Band gap of a local-pseudopotential model of the AlSb/AlAs (001) monolayer superlattice

The lattice is tetragonal (P4̄m2), with a = 4.18 Å and c/a = 1.4. In conventional axes, a primitive cell has Sb at (0, 0, 0), and As at (1/2, 1/2, 1/2), and Al at (0, 1/2, 1/4) and (1/2, 0, 3/4). Reciprocal vectors G = (h, j, l) have integer entries, and a position τ has phase G·τ = 2π(hτ₁ + jτ₂ + lτ₃).

In eV, an electron has H = 8.61 |k + G|² + V, where |G|² = h² + j² + (la/c)², with no spin–orbit coupling and no cutoff on G. V(G) is the mean of w exp(−iG·τ) over the four atoms' positions τ. The model's form factors w vanish except at these G and their images under symmetry:

G | G² | w of Sb | w of As | w of Al
(0, 0, 1) | 0.510 | −6.24 | −7.05 | −4.24
(1, 0, 0) | 1 | −4.88 | −5.33 | −3
(1, 0, 1) | 1.510 | −3.67 | −3.94 | −2.04
(1, 1, 0) | 2 | −2.59 | −2.91 | −1.39
(0, 0, 2) | 2.041 | −2.52 | −2.83 | −1.33
(1, 1, 1) | 2.510 | −1.75 | −1.93 | −0.7
(1, 0, 2) | 3.041 | −1.01 | −1.02 | −0.11
(2, 0, 0) | 4 | −0.1 | 0.19 | 0.56
(1, 1, 2) | 4.041 | −0.08 | 0.23 | 0.57
(2, 0, 1) | 4.510 | 0.19 | 0.63 | 0.75
(0, 0, 3) | 4.592 | 0.23 | 0.69 | 0.78
(2, 1, 0) | 5 | 0.41 | 0.95 | 0.9
(2, 1, 1) | 5.510 | 0.54 | 1.09 | 0.95
(1, 0, 3) | 5.592 | 0.55 | 1.09 | 0.95
(2, 0, 2) | 6.041 | 0.57 | 1.06 | 0.9
(1, 1, 3) | 6.592 | 0.53 | 0.94 | 0.77

The lowest eight bands Eₙ(k) are filled. Bound the gap Δ = min E₉(k) − max E₈(k) over the whole zone.

Bounds on V, |k| and the bands are rounded outwards (lower ones down, upper ones up), and scaled squared distances up. Unless stated otherwise, percentages and bounds on Δ come from the printed numbers.

Each species' structure factor gives the Fourier coefficients:

G | count | Σ exp(−iG·τ), Sb | Σ exp(−iG·τ), As | Σ exp(−iG·τ), Al | V(G)
(0, 0, 1) | 2 | 1 | −1 | 0 | 0.203
(1, 0, 0) | 4 | 1 | −1 | 0 | 0.113
(1, 0, 1) | 8 | 1 | 1 | −2i | −1.903 + 1.02i
(1, 1, 0) | 4 | 1 | 1 | −2 | −0.68
(0, 0, 2) | 2 | 1 | 1 | −2 | −0.673
(1, 1, 1) | 8 | 1 | −1 | 0 | 0.045
(1, 0, 2) | 8 | 1 | −1 | 0 | 0.003
(2, 0, 0) | 4 | 1 | 1 | 2 | 0.303
(1, 1, 2) | 8 | 1 | 1 | 2 | 0.323
(2, 0, 1) | 8 | 1 | −1 | 0 | −0.11
(0, 0, 3) | 2 | 1 | −1 | 0 | −0.115
(2, 1, 0) | 8 | 1 | −1 | 0 | −0.135
(2, 1, 1) | 16 | 1 | 1 | 2i | 0.408 + 0.475i
(1, 0, 3) | 8 | 1 | 1 | 2i | 0.41 + 0.475i
(2, 0, 2) | 8 | 1 | 1 | −2 | −0.043
(1, 1, 3) | 8 | 1 | −1 | 0 | −0.103

With their counts, the sizes add up to about 44.8, and subdividing the cell proves V ≥ −17.8. Symmetry and time reversal leave 1/16 of the zone, a polyhedron with corners Γ = (0, 0, 0), Z = (0, 0, 1/2), X = (1/2, 0, 0), R = (1/2, 0, 1/2), M = (1/2, 1/2, 0) and A = (1/2, 1/2, 1/2). There |k| ≤ 0.793, so beyond a cutoff H ≥ d(G) = 8.61(|G| − 0.793)² − 17.8. Once every d exceeds 13, the Ritz matrix minus Σ V|G⟩⟨G|V/(d − 13) over omitted waves (Schur) is a lower matrix, whose levels below 13 eV are lower bounds. Where a coarse search puts the edges, the two matrices give:

waves | next G² | least d | E₈ at Γ | E₉ at M
59 | 5 | 0.1 | ≤ 8.20, no lower bound | ≤ 10.15, no lower bound
123 | 8 | 18 | [7.61, 7.94] | [9.06, 9.63]
253 | 12.59 | 48 | [7.849, 7.867] | [9.506, 9.531]
479 | 18.37 | 87 | [7.85950, 7.85968] | [9.51687, 9.51769]

With 479 waves, the main points of the zone have these levels.

k | levels for V = 0 | lower bands, roughly | E₈ | E₉
Γ | 0, 4.39 (×2), 8.61 (×4), 13.00 (×8) | −3.3, −1.0, 2.3, 5.4, 5.4, 7.7, 7.9 | [7.85, 7.86] | [9.65, 9.66]
Z | 1.10 (×2), 9.71 (×8) | −2.9, −2.0, 4.3, 5.0, 5.7, 5.7, 7.0 | [7.01, 7.02] | [10.19, 10.20]
X | 2.15 (×2), 6.55 (×4), 10.76 (×4) | −2.4, −1.4, 3.0, 3.4, 5.0, 5.3, 6.0 | [7.42, 7.43] | [11.08, 11.09]
R | 3.25 (×4), 11.86 (×8) | −2.3, −1.3, 2.2, 2.5, 6.1, 6.7, 7.1 | [7.51, 7.52] | [9.73, 9.74]
M | 4.31 (×4), 8.70 (×8) | −1.7, −0.7, 2.2, 2.2, 5.1, 5.7, 5.7 | [6.17, 6.19] | [9.51, 9.52]
A | 5.40 (×8), 14.19 (×8) | −1.7, −0.6, 2.4, 2.4, 4.7, 4.9, 4.9 | [5.51, 5.52] | [12.41, 12.43]

In between, H(k) − 8.61|k|² is affine in k. So on a tetrahedron, the top Ritz value in the centre's eight valence states is convex, and its corner values bound E₈ from above. For E₉, add to the lower matrix a large multiple of the projector on the centre's eight lowest states. That has rank eight, so the least eigenvalue μ is still at most E₉. For any point c, μ − 8.61|k − c|² is concave in k, so its least value at the corners bounds the whole cell. With rounded entries, twelve tetrahedra give E₉ ≥ 8.51:

corners (worst 6 cells) | μ there | c | 8.61 × squared distance to c | least difference
(1/4, 1/4, 1/4), X, M, (1/2, 1/4, 1/4) | 10.40, 9.76, 8.67, 10.06 | (0.5, 0.38, 0) | 0.96, 1.25, 0.13, 0.43 | 8.51
(1/4, 1/4, 1/4), Z, R, (1/4, 1/4, 1/2) | 10.90, 9.18, 9.05, 10.76 | (0.27, 0, 0.5) | 0.82, 0.63, 0.46, 0.55 | 8.55
Γ, X, (1/4, 1/4, 0), (1/4, 1/4, 1/4) | 8.57, 10.41, 10.06, 10.42 | (0.04, 0, 0) | 0.02, 1.83, 0.92, 1.20 | 8.55
Γ, X, (1/4, 0, 1/4), (1/4, 1/4, 1/4) | 8.57, 10.84, 10.04, 10.40 | Γ | 0, 2.16, 0.82, 1.36 | 8.57
(1/4, 0, 1/4), Z, R, (1/4, 1/4, 1/4) | 10.04, 9.21, 9.05, 10.76 | (0.27, 0, 0.5) | 0.28, 0.63, 0.46, 0.82 | 8.58
(1/4, 1/4, 1/4), (1/2, 1/4, 1/4), M, A | 10.28, 10.07, 8.69, 11.52 | M | 1.36, 0.82, 0, 1.10 | 8.69

Conversely, E₈ ≥ 7.85950 at Γ and E₉ ≤ 9.51769 at M, so Δ ≤ 1.65819. The slack is the distance to that, as a share of its size. Now bisect the worst cell repeatedly, each half keeping its parent's bound if that is better. Here the corner values and distances aren't rounded.

tetrahedra | max E₈ ≤ | min E₉ ≥ | Δ ≥ | slack | time
3 + 3 | 10.77 | 6.48 | −4.29 | 359% | 1.6 s
12 + 12 | 9.14 | 8.54 | −0.60 | 136% | 10 s
50 + 50 | 8.36 | 9.20 | 0.84 | 49% | 44 s
200 + 200 | 7.936 | 9.516 | 1.580 | 4.7% | 160 s

So 1.580 ≤ Δ ≤ 1.65819 eV in this model. Before rounding, the cutoff's uncertainty in the two levels behind the upper bound makes up 1.3% of this interval. The cells that could still hold the edges are too spread out to locate them. The direct gap at Γ is at least 9.65691 − 7.85968 = 1.79723.

Measured from E₈ at Γ, band 9 at three of these points depends on the six shells with the largest sums of |V(G)|² as follows.

w set to 0 at | Γ | R | M
no shell | [1.79, 1.81] | [1.87, 1.89] | [1.65, 1.67]
G² = 1.510 | [0.46, 0.47] | [0.18, 0.19] | [−3.12, −3.11]
G² = 2 | [0.82, 0.83] | [1.45, 1.46] | [1.40, 1.41]
G² = 2.041 | [1.64, 1.65] | [1.50, 1.51] | [1.37, 1.38]
G² = 4.041 | [1.40, 1.41] | [1.40, 1.41] | [1.32, 1.33]
G² = 5.510 | [0.00, 0.01] | [0.15, 0.16] | [0.46, 0.47]
G² = 5.592 | [0.68, 0.69] | [0.67, 0.68] | [0.51, 0.52]